Sharing out the kinetic energy in H₆⁵⁺ as a piece of the face-centred cubic lattice

Nuclei 1–6, each of charge 1, are fixed at (0,1,0), (1,1,1), (1,3,1), (2,0,1), (2,2,1) and (3,2,2), in units of 1.5/√2. An electron in ℝ³, at distances r₁, …, r₆ from them, has H = −½Δ − 1/r₁ − … − 1/r₆ in atomic units. How well do fragments of fewer than 6 nuclei bound its ground energy E from below?

Bounds are rounded outwards (lower ones down, upper ones up). Gaps, and the percentages of them closed, come from the printed bounds.

The point group Ci makes the sites within {1,6}, {2,5} and {3,4} equivalent. The distances are
site | to 1 | to 2 | to 3 | to 4 | to 5 | to 6
1 | 0 | 1.5 | 2.60 | 2.60 | 2.60 | 3.97
2 | 1.5 | 0 | 2.12 | 1.5 | 1.5 | 2.60
3 | 2.60 | 2.12 | 0 | 3.35 | 1.5 | 2.60

If H is an average of Hamiltonians with charges on fewer sites, E is at least the average of their ground energies, since H's ground state is a trial state for each of these fragments. If each fragment's weight is shared among its images under Ci, it's enough to match the total charges 2 on {1,6}, 2 on {2,5} and 2 on {3,4}. Single atoms do best with charge 6 each and the weights 1/3, 1/3 and 1/3, which gives E ≥ −18. For more sites, a search with linear programs picks weights, and charges in steps of 0.5. Beyond pairs it skips some sets of sites, favouring the most spread out. Pairs are certified in spheroidal coordinates, larger fragments by Birman–Schwinger.

With nearest-neighbour pairs:
−½Δ − 4/r₁ − 2/r₂ (sites 1.5 apart) ≥ −9.342, weight 1/2
−½Δ − 2/r₂ − 4/r₄ (sites 1.5 apart) ≥ −9.342, weight 1/2
The charges add up: (1/2)(4) = 2 on {1,6}; (1/2)(2) + (1/2)(2) = 2 on {2,5}; (1/2)(4) = 2 on {3,4}. So E ≥ −(1/2)(9.342) − (1/2)(9.342) ≥ −9.342.

With all pairs:
−½Δ − 3/r₁ − 3/r₅ (sites 2.60 apart) ≥ −5.682, weight 2/3
−½Δ − 3/r₃ − 3/r₄ (sites 3.35 apart) ≥ −5.400, weight 1/3
The charges add up: (2/3)(3) = 2 on {1,6}; (2/3)(3) = 2 on {2,5}; (1/3)(6) = 2 on {3,4}. So E ≥ −(2/3)(5.682) − (1/3)(5.400) ≥ −5.588.

With triples:
−½Δ − 2/r₁ − 2/r₄ − 2/r₅ (sites 2.60, 2.60, 2.12 apart) ≥ −3.938, weight 1
Its images average to H, so E ≥ −3.938.

With quadruples:
−½Δ − 1.5/r₁ − 1.5/r₂ − 1.5/r₅ − 1.5/r₆ (sites 1.5, 2.60, 3.97, 1.5, 2.60, 1.5 apart) ≥ −3.949, weight 1/3
−½Δ − 1.5/r₁ − 1.5/r₃ − 1.5/r₄ − 1.5/r₆ (sites 2.60, 2.60, 3.97, 3.35, 2.60, 2.60 apart) ≥ −2.971, weight 1/3
−½Δ − 1.5/r₂ − 1.5/r₃ − 1.5/r₄ − 1.5/r₅ (sites 2.12, 1.5, 1.5, 3.35, 1.5, 2.12 apart) ≥ −4.162, weight 1/3
The charges add up: (1/3)(3) + (1/3)(3) = 2 on {1,6}; (1/3)(3) + (1/3)(3) = 2 on {2,5}; (1/3)(3) + (1/3)(3) = 2 on {3,4}. So E ≥ −(1/3)(3.949) − (1/3)(2.971) − (1/3)(4.162) ≥ −3.694.

All 6 nuclei together, with 10 Sturmian shells each, give −3.4502 ≤ E ≤ −3.4425 in 2.6 s. Gaps are measured from −3.4425.
fragments | site sets tried | lower | gap/(−E) | previous gap closed | added time
atoms | 3 | −18 | 423% | – | –
nearest-neighbour pairs | 3 | −9.342 | 171% | 59% | 0.4 s
all pairs | 8 | −5.588 | 62% | 64% | 0.3 s
triples | 7 | −3.938 | 14% | 77% | 8.4 s
quadruples | 8 | −3.694 | 7.3% | 49% | 20 s

By weight, the chosen pairs are 2.85 apart, against 2.31 over all 15 pairs. Searching again without one pair and its equivalents takes −5.588 to −5.751 for {1,5} and −5.751 for {3,4}. The pair bound lets each fragment choose its own state, with these uncertified moments:
state | ⟨−½Δ⟩ | ⟨1/r⟩ at 1,6 | ⟨1/r⟩ at 2,5 | ⟨1/r⟩ at 3,4
{1,5}, charges 3, 3 | 4.36 | 1.67 | 1.67 | –
{3,4}, charges 3, 3 | 4.47 | – | – | 1.64
all 6 | 0.84 | 0.524 | 1.02 | 0.606
On average they pay 4.40 of kinetic energy for 9.99 of attraction, where the real state pays 0.84 for 4.3.

The nuclei repel by at least 7.135, so the −5.588 from all pairs, unlike the atoms' bound, puts this geometry above −0.5, the energy of hydrogen and 5 distant bare nuclei.